Temple's inequality by Wick ordering in two dimensions

(a) A particle in two dimensions has H = −∇² + V with V = 2x⁴ + y⁴/4 + xy/10 (ħ²/2m = 1). E₀ is its lowest energy. Enclose E₀ from the mean and variance of H in a Gaussian.
(b) As in (a), with V = 2x⁴ + y⁴/4 + 4x² + xy/10.

Bounds are rounded outwards (lower ones down, upper ones up), and energy variances are rounded up. Gaps and percentages come from the rounded numbers as printed.

(a) The ground state is unchanged by every reversal of coordinates that keeps V; let E₁ be the next such level. With V₀ = x² + y²,
  V − V₀ = 2(x² − y²/12 − 1/4)² + (17/72)(y² − 39/17)² + (1/3)(xy + 3/20)² − 9351/6800
V₀'s first such excited state is the one that grows as x² times its Gaussian, at 1 + 1 + 2 + 2 = 6, so E₁ ≥ 6 − 9351/6800 > 23/5 = ρ. If E₁ ≥ ρ, then (H − E₀)(H − ρ) ≥ 0, so a state of mean energy η < ρ and variance σ² gives Temple's bounds η − σ²/(ρ − η) ≤ E₀ ≤ η.

If a Gaussian φ² gives x the variance α, the Wick powers :x²: = x² − α, :x³: = x³ − 3αx and :x⁴: = x⁴ − 6αx² + 3α² are orthogonal, with ⟨(:xⁿ:)²⟩ = n!αⁿ. Mixed powers are their products. In them, the constant term of Hφ/φ is η and the rest gives σ².

Take φ = e^(−x² − y²/2), with variances (1/4, 1/2). Then
  Hφ/φ = 2x⁴ + y⁴/4 − 4x² + xy/10 − y² + 3
    = 2:x⁴: + (1/4):y⁴: − :x²: + (1/10):xy: − (1/4):y²: + 33/16
  σ² = 2²(3/32) + (1/4)²(3/2) + (1/8) + (1/10)²(1/8) + (1/4)²(1/2) ≤ 0.627
with 60% of that from :x⁴:. So η = 33/16 and E₀ ≥ 33/16 − 0.627/(23/5 − 33/16) > 1.815.

So 1.815 ≤ E₀ ≤ 2.063, a gap of 12% of the zero-point energy (2.01). Numerically (uncertified) E₀ ≈ 2.0036. On the same scale the lower bound misses it by 9.4%, and the upper by 3.0%.

(b) With V₀ = 4x² + y²,
  V − V₀ = 2(x² − y²/8)² + (7/32)(y² − 16/7)² + (1/2)(xy + 1/10)² − 1607/1400
V₀'s first such excited state is the one that grows as y² times its Gaussian, at 2 + 1 + 2 + 2 = 7, so E₁ ≥ 7 − 1607/1400 > 29/5 = ρ.

Take φ = e^(−3x²/2 − y²/2), with variances (1/6, 1/2). Then
  Hφ/φ = 2x⁴ + y⁴/4 − 5x² + xy/10 − y² + 4
    = 2:x⁴: + (1/4):y⁴: − 3:x²: + (1/10):xy: − (1/4):y²: + 145/48
  σ² = 2²(1/54) + (1/4)²(3/2) + 3²(1/18) + (1/10)²(1/12) + (1/4)²(1/2) ≤ 0.7
with 71% of that from :x²:. So η = 145/48 and E₀ ≥ 145/48 − 0.7/(29/5 − 145/48) = 88651/32016 > 2.768.

Take φ = e^(−5x²/4 − y²/2), with variances (1/5, 1/2). Then
  Hφ/φ = 2x⁴ + y⁴/4 − 9x²/4 + xy/10 − y² + 7/2
    = 2:x⁴: + (1/4):y⁴: + (3/20):x²: + (1/10):xy: − (1/4):y²: + 1191/400
  σ² = 2²(24/625) + (1/4)²(3/2) + (3/20)²(2/25) + (1/10)²(1/10) + (1/4)²(1/2) ≤ 0.282
with 54% of that from :x⁴:. So η = 1191/400 and E₀ ≥ 1191/400 − 0.282/(29/5 − 1191/400) > 2.877.

So 2.877 ≤ E₀ ≤ 2.978, a gap of 3.4% of the zero-point energy. Numerically (uncertified) E₀ ≈ 2.9516. On the same scale the lower bounds 2.768 and 2.877 miss it by 6.2% and 2.5%, and the upper bounds 3.021 and 2.978 by 2.4% and 0.89%.